Handy–Bessis bounds for the potential 4r + 4r² + r³ (four dimensions, ℓ = 1)

A particle in four dimensions has H = ½p² + V(r), with V = 4r + 4r² + r³ and ħ = m = 1. Its angular momentum is ℓ = 1. Bound the lowest level of this sector, E₀.

Bounds, including derived ones, are rounded outwards (lower ones down, upper ones up). Widths and widening factors come from the printed numbers.

The reduced radial function u obeys −0.5u″ + Uu = Eu, with U = 1.875r⁻² + 4r + 4r² + r³, and vanishes at the origin like r^(5/2). The lowest state has no node, so μₜ = ∫rᵗ Gu dr, with G = r^(5/2), are the moments of a positive measure. For a test function Gh, (H − E)Gh = GR with
  R = −0.5h″ − 2.5r⁻¹h′ + (r³ + 4r² + 4r − E)h.
At E = E₀, ∫GRu dr = 0. Taking h = rᵗ gives
  μₜ₊₃ + 4μₜ₊₂ + 4μₜ₊₁ − Eμₜ − 0.5t(t + 4)μₜ₋₂ = 0
With μ₀ = 1, in terms of E, μ₁, μ₋₁ and μ₂,
  μ₃ = E − 4μ₁ − 4μ₂
  μ₄ = −4E + 16μ₁ + Eμ₁ + 2.5μ₋₁ + 12μ₂
  μ₅ = 6 + 12E − 48μ₁ − 4Eμ₁ − 10μ₋₁ − 32μ₂ + Eμ₂
  μ₆ = −24 − 32E + E² + 138.5μ₁ + 8Eμ₁ + 30μ₋₁ + 80μ₂ − 8Eμ₂

Their Hankel matrix must be positive, also when weighted by r⁻¹. For instance,
  μ₁μ₃ − μ₂² = Eμ₁ − 4μ₁² − 4μ₁μ₂ − μ₂² ≥ 0
  μ₂μ₄ − μ₃² = −E² + 8Eμ₁ + 4Eμ₂ − 16μ₁² − 16μ₁μ₂ + Eμ₁μ₂ − 4μ₂² + 2.5μ₂μ₋₁ ≥ 0
Where that fails, some h has R > 0, which the integral above forbids at E₀. At E = 10.7,
  h = r³ + 300r² − 900r + 720
  h′ = 3r² + 600r − 900
  h″ = 6r + 600
  R = r⁶ + 304r⁵ + 304r⁴ − 1690.7r³ − 3930r² + 12499.5r − 9504 + 2250r⁻¹
R is positive for r > 0, with minimum 27 at r ≈ 0.584. As h > 0 too, the local energy E + R/h exceeds E, and E₀ > 10.7 (Barta).
At E = 13.2,
  h = r⁷ + 200r⁶ − 1850r⁵ + 6710r⁴ − 11960r³ + 10110r² − 2456r − 925.5
  h′ = 7r⁶ + 1200r⁵ − 9250r⁴ + 26840r³ − 35880r² + 20220r − 2456
  h″ = 42r⁵ + 6000r⁴ − 37000r³ + 80520r² − 71760r + 20220
  R = r¹⁰ + 204r⁹ − 1046r⁸ + 96.8r⁷ + 4840r⁶ + 13491.5r⁵ − 104428r⁴ + 229187.5r³ − 254338r² + 154297.2r − 48443.4 + 6140r⁻¹
R is positive for r > 0, with minimum 2.5 at r ≈ 1.02. Here h changes sign at r ≈ 1.66. Kept only where h < 0, so that hR < 0, the test function is a trial state of energy below E, so E₀ < 13.2.
The table has the best bounds found as more moments are used, each with an exactly checked h. Diagonalization guides the search for E. The interval's width is relative to the first excitation energy in this sector, E₁ − E₀ ≈ 7.74.

moments up to | matrix size | E₀ | width | seconds
r⁴ | 3 | none | — | 0.07
r⁶ | 4 | ≥ 10.9 | — | 0.02
r⁸ | 5 | [12.60, 17.5] | 0.63 | 0.03
r¹⁰ | 6 | [12.81, 13.17] | 0.047 | 0.04
r¹² | 7 | [12.99, 13.063] | 0.0094 | 0.04
r¹⁴ | 8 | [13.0439, 13.062] | 0.0023 | 0.05
r¹⁶ | 9 | [13.0460, 13.0479] | 2.5×10⁻⁴ | 0.07
r²⁰ | 11 | [13.047284, 13.04735] | 8.5×10⁻⁶ | 0.1
r²⁴ | 13 | [13.04729324, 13.04729398] | 9.6×10⁻⁸ | 0.2

With moments up to r¹⁰: leaving out the matrix weighted by r⁻¹ widens the interval to [12.81, 13.48], by a factor of 1.9. Any positive factor may multiply both the measure and the test function, which changes the recursion. With moments up to r¹⁰, and factors scaled to the diagonalized state's size:

factor | E₀ | width
exp(−1.5r) | [12.98, 13.12] | 0.018
exp(−4r) | [12.98, 13.064] | 0.011
exp(−10r) | [12.998, 13.47] | 0.061
exp(−0.8r²) | [13.028, 13.0492] | 0.0027
exp(−2r²) | [13.047268, 13.04762] | 4.5×10⁻⁵
exp(−5r²) | ≤ 13.8 | —

With the factor exp(−2r²),
  R = −0.5h″ + (4r − 2.5r⁻¹)h′ + (r³ − 4r² + 4r + 12 − E)h
  μₜ₊₃ − 4μₜ₊₂ + 4μₜ₊₁ + [4(t + 3) − E]μₜ − 0.5t(t + 4)μₜ₋₂ = 0
At E = 13.037,
  h = r³ + 100r² − 110r + 920
  h′ = 3r² + 200r − 110
  h″ = 6r + 200
  R = r⁶ + 96r⁵ − 506r⁴ + 1770.963r³ − 3423.7r² + 3343.57r − 1554.04 + 275r⁻¹
R is positive for r > 0, with minimum 2.2 at r ≈ 0.577. Also h > 0, so E₀ > 13.037.
At E = 13.2,
  h = r³ − 5r − 70
  h′ = 3r² − 5
  h″ = 6r
  R = r⁶ − 4r⁵ − r⁴ − 39.2r³ + 260r² − 304.5r + 84 + 12.5r⁻¹
R is positive for r > 0, with minimum 0.79 at r ≈ 0.776. Here h changes sign at r ≈ 4.52, so E₀ < 13.2.

moments up to | E₀ with this factor | width | seconds
r⁴ | none | — | 0.1
r⁶ | [13.039, 13.15] | 0.014 | 0.04
r⁸ | [13.0467, 13.054] | 9.4×10⁻⁴ | 0.04
r¹⁰ | [13.047268, 13.04762] | 4.5×10⁻⁵ | 0.05
r¹² | [13.0472928, 13.047304] | 1.4×10⁻⁶ | 0.05
r¹⁴ | [13.04729360, 13.04729371] | 1.4×10⁻⁸ | 0.06

Perturbation theory about the Coulomb potential −10/r, whose lowest state is r^(5/2) exp(−4r), multiplies that state by 1 + h₁ + h₂ + …, with
  h₁ = (768r − 201r² − 80r³ − 12r⁴)/192
  h₂ = (1162344015r² − 680878800r³ − 147750540r⁴ + 45193344r⁵ + 27587840r⁶ + 4485120r⁷ + 322560r⁸)/165150720
Its partial sums, of the terms as rounded, compare with the best bounds on E₀ as follows.

order | energy term | sum | (sum − nearer bound)/(E₁ − E₀)
0 and 1 | 457/32 ≈ 14.281 | 14.281 | 0.16
2 | ≈ −2.228 | 12.053 | −0.13
3 | ≈ 2.203 | 14.256 | 0.16
4 | ≈ −5.977 | 8.279 | −0.62
5 | ≈ 44.649 | 52.928 | 5.2
6 | ≈ −481.119 | −428.191 | −57

Let E* be the lowest level for ℓ = 2. With test functions r^(7/2) exp(−2r²) h,
  R = −0.5h″ + (4r − 3.5r⁻¹)h′ + (r³ − 4r² + 4r + 16 − E)h
  μₜ₊₃ − 4μₜ₊₂ + 4μₜ₊₁ + [4(t + 4) − E]μₜ − 0.5t(t + 6)μₜ₋₂ = 0
  μ₃ = −16 + E − 4μ₁ + 4μ₂
  μ₄ = −64 + 4E − 36μ₁ + Eμ₁ + 3.5μ₋₁ + 12μ₂
  μ₅ = −184 + 12E − 128μ₁ + 4Eμ₁ + 14μ₋₁ + 8μ₂ + Eμ₂
At E = 16.95,
  h = r³ + 400r² − 360r + 3800
  h′ = 3r² + 800r − 360
  h″ = 6r + 800
  R = r⁶ + 396r⁵ − 1956r⁴ + 6851.05r³ − 13820r² + 14088.5r − 6810 + 1260r⁻¹
R is positive for r > 0, with minimum 5.1 at r ≈ 1.10. Also h > 0, so E* > 16.95.
At E = 17.1,
  h = r³ − 2r² − 3r − 40
  h′ = 3r² − 4r − 3
  h″ = 6r − 4
  R = r⁶ − 6r⁵ + 9r⁴ − 25.1r³ + 134.2r² − 182.2r + 60 + 10.5r⁻¹
R is positive for r > 0, with minimum 0.93 at r ≈ 0.925. Here h changes sign at r ≈ 4.57, so E* < 17.1.
Moments up to r¹⁴ put E* in [16.96172973, 16.96172979], and E* − E₀ in [3.91443602, 3.91443619].